Which solvable potential comes closest to a sum of two powers?

In the continuum in three dimensions, H = −∇² + V(r) (ħ = 1, mass ½), with V(r) = r^(5/2) + 15r. With n radial nodes, bound the levels (n = 0, ℓ = 3), (n = 1, ℓ = 2), (n = 0, ℓ = 4) and (n = 0, ℓ = 6) by pointwise comparison with solvable potentials. Errors, in brackets, are relative to the kinetic energy.

Bounds are rounded outwards (lower ones down, upper ones up). Errors and the gap come from the printed numbers.

Let U be V plus the centrifugal term. If U − W ≥ c everywhere, min–max puts each level above c plus W's level, and U − W ≤ c puts it below. Each c is proved in interval arithmetic, for rounded parameters. Only some of the forms tried are listed. On each side the last is the best, leaving aside any that barely improves on a simpler one. Errors are measured from the middle of the node count's interval.

For n = 0, ℓ = 3, U = r^(5/2) + 15r + 12/r², and a validated node count gives 32.9210 < E < 32.9211, with a kinetic energy near 12.0.
- The pseudoharmonic form, W = s(s − 1)/r² + b²r², has the level b(4n + 2s + 1). With s = 3.11 and b = 2.1: W = 6.5621/r² + 4.41r² and U − W ≥ 16.927, tightest at r ≈ 1.1. Adding 2.1·7.22 ≈ 15.162 gives E ≥ 32.08 (7.0%).
- The Pöschl–Teller form, W = α²s(s − 1)/sinh²(αr) − α²b(b + 1) sech²(αr), has the level −α²(b − s − 2n)² if b > s + 2n. With α = 0.32, s = 3.81 and b = 27.9: W = 1.09630464/sinh²(0.32r) − 82.566144 sech²(0.32r) and U − W ≥ 92.3008, tightest at r ≈ 0.92 and 1.6. Adding −(0.32·24.09)² ≈ −59.4256 gives E ≥ 32.875 (0.38%).
- The trigonometric Rosen–Morse form, W = s(s − 1)α²/sin²(αr) − bα cot(αr), has the level −b²/(2n + 2s)² + α²(n + s)² inside a wall at π/α. With α = 0.87, s = 5 and b = 24.6: W = 15.138/sin²(0.87r) − 21.402 cot(0.87r) and U − W ≤ 20.167, tightest at r ≈ 0.90 and 1.6. Adding 4.35² − (24.6/10)² ≈ 12.871 gives E ≤ 33.04 (0.99%).
The gap is 1.4%. This is how far the two best curves lie from U:
r | 0.67 | 0.94 | 1.2 | 1.6 | 2
probability inside r | 2% | 15% | 44% | 86% | 98%
Pöschl–Teller, below | 0.245 | 0.003 | 0.025 | 0.0004 | 0.235
trigonometric Rosen–Morse, above | 0.519 | 0.006 | 0.067 | 0.006 | 0.746

For n = 1, ℓ = 2, U = r^(5/2) + 15r + 6/r², and a validated node count gives 37.406 < E < 37.407, with a kinetic energy near 13.9.
- Pseudoharmonic, with s = 2.21 and b = 2.11: W = 2.6741/r² + 4.4521r² and U − W ≥ 14.76, tightest at r ≈ 0.90. Adding 2.11·9.42 ≈ 19.88 gives E ≥ 34.6 (20%).
- Pöschl–Teller, with α = 0.34, s = 2.86 and b = 25.7: W = 0.61494576/sinh²(0.34r) − 79.323564 sech²(0.34r) and U − W ≥ 87.461, tightest at r ≈ 0.63 and 1.8. Adding −(0.34·20.84)² ≈ −50.206 gives E ≥ 37.25 (1.1%).
- Trigonometric Rosen–Morse, with α = 0.92, s = 3.91 and b = 20.7: W = 9.63042384/sin²(0.92r) − 19.044 cot(0.92r) and U − W ≤ 21.874, tightest at r ≈ 0.63 and 1.8. Adding 4.5172² − (20.7/9.82)² ≈ 15.962 gives E ≤ 37.84 (3.1%).

For n = 0, ℓ = 4, U = r^(5/2) + 15r + 20/r², and a validated node count gives 38.2290 < E < 38.2291, with a kinetic energy near 14.1.
- Pseudoharmonic, with s = 4.04 and b = 2.1: W = 12.2816/r² + 4.41r² and U − W ≥ 18.539, tightest at r ≈ 1.3 and 7.4. Adding 2.1·9.08 ≈ 19.068 gives E ≥ 37.60 (4.5%).
- Pöschl–Teller, with α = 0.28, s = 4.8 and b = 35.1: W = 1.430016/sinh²(0.28r) − 99.341424 sech²(0.28r) and U − W ≥ 110.1707, tightest at r ≈ 1.0. Adding −(0.28·30.3)² ≈ −71.9783 gives E ≥ 38.192 (0.26%).
- Trigonometric Rosen–Morse, with α = 0.77, s = 6.23 and b = 32.9: W = 19.31840141/sin²(0.77r) − 25.333 cot(0.77r) and U − W ≤ 22.2801, tightest at r ≈ 1.1 and 1.7. Adding 4.7971² − (32.9/12.46)² ≈ 16.0402 gives E ≤ 38.321 (0.65%).

For n = 0, ℓ = 6, U = r^(5/2) + 15r + 42/r², and a validated node count gives 48.3037 < E < 48.3038, with a kinetic energy near 18.2.
- Pseudoharmonic, with s = 5.97 and b = 2.09: W = 29.6709/r² + 4.3681r² and U − W ≥ 20.854, tightest at r ≈ 1.6 and 6.9. Adding 2.09·12.94 ≈ 27.045 gives E ≥ 47.89 (2.3%).
- Pöschl–Teller, with α = 0.2, s = 6.71 and b = 63.3: W = 1.532564/sinh²(0.2r) − 162.8076 sech²(0.2r) and U − W ≥ 176.3762, tightest at r ≈ 2.1. Adding −(0.2·56.59)² ≈ −128.0971 gives E ≥ 48.279 (0.14%).
- Trigonometric Rosen–Morse, with α = 0.64, s = 8.68 and b = 51.3: W = 27.30491904/sin²(0.64r) − 32.832 cot(0.64r) and U − W ≤ 26.2343, tightest at r ≈ 1.4 and 2.1. Adding 5.5552² − (51.3/17.36)² ≈ 22.1278 gives E ≤ 48.363 (0.33%).

By these comparisons, the step from (n = 0, ℓ = 3) up to (n = 1, ℓ = 2) is between 4.21 and 4.97, which proves their order.